Boundary terms in a cluster bound for the spinless t–V model on the three-leg ladder at n = 1/2

Spinless fermions move on an infinite one-dimensional lattice with sites A, B and C in each cell. Each cell's bonds, with the far end's cell offset in brackets, are of three types:
  α (legs): A–A(1), C–C(1)
  β (legs): B–B(1)
  γ (rungs): A–B, B–C
Coordination numbers are 3 for A and C, and 4 for B.

  H = Σ_bonds [−t T_ij + V q_i q_j],

with T_ij = c†_i c_j + h.c. and q_i = n_i − ½. Here t = 1 and V = 1. There are n = 1/2 fermions per site, or 3/2 per cell, and e is the ground-state energy per site.

Take the cluster A0 B0 A1 B1 C1 B2, with sites numbered 1 to 6 in that order. Sites are named by position, so B1 is site B of cell 1. Which equalities between the means of equivalent operators raise its lower bound on e most, starting from equal weights?

Bounds are rounded outwards (lower ones down, upper ones up). Gaps and percentages come from the printed numbers.

Averaging a ground state over the lattice's symmetries keeps its energy and gives equivalent terms equal means. The equivalent sites are A ~ C. So if a cluster operator h has the same total coefficient, for each type of term, as one cell of H, then 3e = ⟨h⟩, which is at least the lowest level λ of h over all sectors of particle number. Particle–hole symmetry makes a chemical potential unnecessary. A cluster's means refer to the lowest state of h, or to a mixture if there are several. The cluster has the bonds α 13, β 24 46, γ 12 34 45. Equal weights give
  h = −2 T_13 − 0.5(T_24 + T_46) − (2/3)(T_12 + T_34 + T_45) + 2 q_1 q_3 + 0.5(q_2 q_4 + q_4 q_6) + (2/3)(q_1 q_2 + q_3 q_4 + q_4 q_5),
and e ≥ −1.2522. The largest sector has 20 states. Some of the means that should agree are (uncertified)
  T_24 0.360, T_46 0.502;
  q_2 q_4 −0.097, q_4 q_6 −0.123;
  T_12 0.177, T_34 0.110, T_45 0.716;
  q_1 q_2 −0.037, q_3 q_4 −0.028, q_4 q_5 −0.173.

Upper bounds come from trial states. Uncorrelated sites, filled at random, have energy 0. A Hartree–Fock state in a doubled cell (densities that differ by up to 0.60 on equivalent sites) gives e ≤ −0.8702. Matrix-product states of bond dimension 16, 40 and 100 give e ≤ −0.8732, −0.8766 and −0.8769. A gap is the distance from a lower bound to −0.8769, relative to the energy 0.8769 gained over the uncorrelated sites.

If operators F and G are equivalent in the lattice, a multiple of F − G may be added to h, and the best one forces ⟨F⟩ = ⟨G⟩. For the five types of operator whose means disagree most, among simple ones on up to three orbitals, imposing just the most violated relation gives
  T_45 − T_34, with mean 0.606: e ≥ −1.1942;
  q_3 q_4 − q_4 q_5, with mean 0.145: e ≥ −1.2164;
  q_4 T_23 − q_4 T_56, with mean 0.144: e ≥ −1.2213;
  T_46 − T_24, with mean 0.142: e ≥ −1.2505;
  q_2 T_36 − q_2 T_56, with mean 0.132: e ≥ −1.2470.
Each step below makes such trials and keeps the best, reoptimizing all coefficients. An arrow is a translation, and ~ another symmetry.
step | F | G | their sites | ⟨F⟩, ⟨G⟩ before | both after | lower bound | its rise as a share of the starting gap
1 | T_45 | T_34 | B1 C1 ~ A1 B1 | 0.716, 0.110 | 0.261 | −1.1942 | 15%
2 | q_2 T_14 | q_4 T_36 | B0 A0 B1 → B1 A1 B2 | 0.036, −0.092 | −0.043 | −1.1683 | 6.9%
3 | q_2 q_4 | q_4 q_6 | B0 B1 → B1 B2 | −0.096, −0.184 | −0.152 | −1.1630 | 1.4%
4 | q_3 q_4 | q_4 q_5 | A1 B1 ~ B1 C1 | −0.035, −0.089 | −0.042 | −1.1591 | 1.0%
5 | q_2 q_5 | q_3 q_6 | B0 C1 ~ A1 B2 | 0.143, 0.025 | 0.020 | −1.1579 | 0.3%
6 | q_1 q_4 | q_2 q_5 | A0 B1 ~ B0 C1 | 0.037, 0.020 | 0.033 | −1.1563 | 0.4%
7 | q_5 T_14 | q_1 T_25 | C1 A0 B1 ~ A0 B0 C1 | 0.023, 0.001 | 0.011 | −1.1557 | 0.2%
8 | q_3 T_56 | q_5 T_23 | A1 C1 B2 ~ C1 B0 A1 | 0.004, −0.009 | −0.003 | −1.1555 | 0.1%
9 | q_5 T_36 | q_3 T_25 | C1 A1 B2 ~ A1 B0 C1 | 0.002, −0.005 | −0.004 | −1.1554 | 0.03%

At step 2 the largest mismatch, 0.366 between T_46 and T_24, would have gained 0.0081, against 0.0259 for the one kept. Steps 2, 5, 6, 7, 8 and 9 bring in operators that h did not contain. Rounded to three decimals, the final certificate adds to h
  0.61(T_45 − T_34) + 0.882(q_2 T_14 − q_4 T_36) + 0.403(q_2 q_4 − q_4 q_6) + 0.349(q_3 q_4 − q_4 q_5) + 0.568(q_2 q_5 − q_3 q_6) + 0.581(q_1 q_4 − q_2 q_5) + 0.209(q_5 T_14 − q_1 T_25) + 0.068(q_3 T_56 − q_5 T_23) + 0.092(q_5 T_36 − q_3 T_25).
With 0, 1, 2, … fermions the lowest levels are about 1.25, −2.93, −3.466, −3.466, −3.466, −2.93, 1.25. The proved minimum gives e ≥ −3.4661/3 ≥ −1.1554.

Optimizing the weights of H's terms imposes 6 relations and gives −1.1642. Whole families add to that:
family | more relations | lower bound | share of that gap closed
+ q_k T_ij | 14 | −1.1553 | 3.1%
+ q_i q_j | 4 | −1.1624 | 0.6%
+ the families on up to two orbitals together | 4 | −1.1624 | 0.6%
+ the families on up to three orbitals together | 18 | −1.1545 | 3.4%
The single families' largest mismatches at the optimized weights are q_3 T_26 0.009 against q_5 T_26 −0.083; q_5 q_6 0.090 against q_2 q_3 0.039.
The last row took 0.2 s from a warm start, and the nine chosen relations reach 99.1% of its gain over their starting point.

The gap 0.2776 of the best bound splits among the terms of H by the difference of their uncertified means:
term | coefficient per site | mean in the bound | in the best trial state | part of the gap
T_ij on α bonds | −2/3 | 0.9530 | 0.4945 | 0.306
q_i q_j on α bonds | 2/3 | −0.2347 | −0.1284 | 0.071
T_ij on β bonds | −1/3 | 0.6870 | 0.3732 | 0.105
q_i q_j on β bonds | 1/3 | −0.1369 | −0.1178 | 0.006
T_ij on γ bonds | −2/3 | 0.1007 | 0.3410 | −0.160
q_i q_j on γ bonds | 2/3 | −0.0314 | −0.1061 | −0.050

Result: −1.1545 ≤ e ≤ −0.8769, a gap of 32%. The lower bound comes from adding the families on up to three orbitals together, by a separate certificate that is not shown.